Keeping one direction of a positive remainder for a well between two plateaus

(a) A particle on the line has H = −d²/dx² + V with V = (1/2) tanh³x + 12 tanh²x − 4 tanh x (ħ²/2m = 1). E₀ is its lowest energy. Compare V with a solvable potential, then improve that bound by the Cauchy–Schwarz inequality.
(b) As in (a), with V = 2 tanh³x + 12 tanh²x − 4 tanh x.
(c) As in (a), with V = 4 tanh³x + 12 tanh²x − 4 tanh x.

Bounds are rounded outwards (lower ones down, upper ones up). Percentages come from the rounded numbers as printed.

(a) Put t = tanh x ∈ (−1, 1), so that t′ = 1 − t² and V = t³/2 + 12t² − 4t, which tends to 31/2 on the left and 17/2 on the right.

With the Rosen–Morse potential V₀ = 12t² − 4t, H₀ has levels eₙ = 12 − (3 − n)² − 4/(3 − n)² while 3 − n > √2, and a continuum from 8. It has φ = e^(2x/3) sech³x at energy e₀ = 23/9 and a gap Δ = 40/9 above it. The remainder P = V − V₀ + 1/2 is nonnegative,
  V − V₀ + 1/2 = t³/2 + 1/2 = (t + 1)[(1/2)(t − 1/2)² + 3/8] ≥ 0
and dropping it gives E₀ ≥ 23/9 − 1/2 = 37/18.

Keep instead P ≥ |Pφ⟩⟨Pφ|/⟨P⟩ and H₀ ≥ e₀ + Δ(1 − |φ⟩⟨φ|). Their sum exceeds e₀ by at least the lower eigenvalue δ of a 2 × 2 matrix on the span of φ and Pφ, with trace Δ + ⟨P²⟩/⟨P⟩ and determinant Δ⟨P⟩. Averaging over the normalized φ², (n + 6)⟨tⁿ⁺¹⟩ = n⟨tⁿ⁻¹⟩ + (4/3)⟨tⁿ⟩, so ⟨t³⟩ = 7/81 and ⟨t⁶⟩ = 773/19683. Then
  ⟨P⟩ = ⟨t³/2 + 1/2⟩ = 7/162 + 1/2 = 44/81
  ⟨P²⟩ = ⟨t⁶/4 + t³/2 + 1/4⟩ = 773/78732 + 7/162 + 1/4 = 11929/39366
  trace = 40/9 + (11929/39366)/(44/81) = 106969/21384 and determinant = 1760/729
so E₀ ≥ 37/18 + δ = 37/18 + 106969/42768 − √((106969/42768)² − 1760/729) > 2.59673. From above, φ itself gives E₀ ≤ 37/18 + 44/81 = 421/162 < 2.59877.

So 2.59673 ≤ E₀ ≤ 2.59877, a gap of 0.070% of the zero-point energy (2.93). Numerically (uncertified) E₀ ≈ 2.597150. On the same scale the lower bounds 2.05555 and 2.59673 miss it by 18% and 0.014%, and the upper by 0.055%. The projection recovers 99.9% of what dropping P lost.

(b) Put t = tanh x ∈ (−1, 1), so that t′ = 1 − t² and V = 2t³ + 12t² − 4t, which tends to 14 on the left and 10 on the right.

With the Rosen–Morse potential V₀ = 12t² − 3t, H₀ has levels eₙ = 12 − (3 − n)² − (9/4)/(3 − n)² while 3 − n > √6/2, and a continuum from 9. It has φ = e^(x/2) sech³x at energy e₀ = 11/4 and a gap Δ = 75/16 above it. The remainder P = V − V₀ + 1 is nonnegative,
  V − V₀ + 1 = 2t³ − t + 1 = (t + 1)[(t − 1)² + t²] ≥ 0
and dropping it gives E₀ ≥ 11/4 − 1 = 7/4.

Averaging over the normalized φ², (n + 6)⟨tⁿ⁺¹⟩ = n⟨tⁿ⁻¹⟩ + ⟨tⁿ⟩, so ⟨t⟩ = 1/6, ⟨t²⟩ = 1/6, ⟨t³⟩ = 1/16, ⟨t⁴⟩ = 1/16 and ⟨t⁶⟩ = 1/32. Then
  ⟨P⟩ = ⟨2t³ − t + 1⟩ = 1/8 − 1/6 + 1 = 23/24
  ⟨P²⟩ = ⟨4t⁶ − 4t⁴ + 4t³ + t² − 2t + 1⟩ = 1/8 − 1/4 + 1/4 + 1/6 − 1/3 + 1 = 23/24
  trace = 75/16 + (23/24)/(23/24) = 91/16 and determinant = 575/128
so E₀ ≥ 7/4 + δ = 7/4 + 91/32 − √((91/32)² − 575/128) > 2.6977. From above, φ itself gives E₀ ≤ 7/4 + 23/24 = 65/24 < 2.7084.

So 2.6977 ≤ E₀ ≤ 2.7084, a gap of 0.35% of the zero-point energy (3.03). Numerically (uncertified) E₀ ≈ 2.70456. On the same scale the lower bounds 1.7500 and 2.6977 miss it by 32% and 0.23%, and the upper by 0.13%. The projection recovers 99.3% of what dropping P lost.

(c) Put t = tanh x ∈ (−1, 1), so that t′ = 1 − t² and V = 4t³ + 12t² − 4t, which tends to 12 on the left and 12 on the right.

With the Rosen–Morse potential V₀ = 12t² − 3t/2, H₀ has levels eₙ = 12 − (3 − n)² − (9/16)/(3 − n)² while 3 − n > √3/2, and a continuum from 21/2. It has φ = e^(x/4) sech³x at energy e₀ = 47/16 and a gap Δ = 315/64 above it. The remainder P = V − V₀ + 3/2 is nonnegative,
  V − V₀ + 3/2 = 4t³ − 5t/2 + 3/2 = (t + 1)[4(t − 1/2)² + 1/2] ≥ 0
and dropping it gives E₀ ≥ 47/16 − 3/2 = 23/16.

Averaging over the normalized φ², (n + 6)⟨tⁿ⁺¹⟩ = n⟨tⁿ⁻¹⟩ + (1/2)⟨tⁿ⟩, so ⟨t⟩ = 1/12, ⟨t²⟩ = 25/168, ⟨t³⟩ = 27/896, ⟨t⁴⟩ = 827/16128 and ⟨t⁶⟩ = 1031/43008. Then
  ⟨P⟩ = ⟨4t³ − 5t/2 + 3/2⟩ = 27/224 − 5/24 + 3/2 = 949/672
  ⟨P²⟩ = ⟨16t⁶ − 20t⁴ + 12t³ + 25t²/4 − 15t/2 + 9/4⟩ = 1031/2688 − 4135/4032 + 81/224 + 625/672 − 5/8 + 9/4 = 18343/8064
  trace = 315/64 + (18343/8064)/(949/672) = 91561/14016 and determinant = 14235/2048
so E₀ ≥ 23/16 + δ = 23/16 + 91561/28032 − √((91561/28032)² − 14235/2048) > 2.7755. From above, φ itself gives E₀ ≤ 23/16 + 949/672 = 1915/672 < 2.8498.

Take ψ = (1 + t/2)φ with φ = sech³x, so that ψ′/φ = −2t² − 3t + 1/2. Averaging over the normalized φ², (n + 6)⟨tⁿ⁺¹⟩ = n⟨tⁿ⁻¹⟩, so ⟨t⟩ = 0, ⟨t²⟩ = 1/7, ⟨t³⟩ = 0, ⟨t⁴⟩ = 1/21 and ⟨t⁵⟩ = 0. Then
  norm = ⟨t²/4 + t + 1⟩ = 1/28 + 1 = 29/28
  kinetic = ⟨4t⁴ + 12t³ + 7t² − 3t + 1/4⟩ = 4/21 + 1 + 1/4 = 121/84
  potential = ⟨t⁵ + 7t⁴ + 15t³ + 8t² − 4t⟩ = 1/3 + 8/7 = 31/21
and E₀ ≤ (121/84 + 31/21)/(29/28) = 245/87 < 2.8161.

So 2.7755 ≤ E₀ ≤ 2.8161, a gap of 1.3% of the zero-point energy (3.13). Numerically (uncertified) E₀ ≈ 2.81388. On the same scale the lower bounds 1.4375 and 2.7755 miss it by 44% and 1.2%, and the upper bounds 2.8498 and 2.8161 by 1.1% and 0.071%. The projection recovers 97% of what dropping P lost.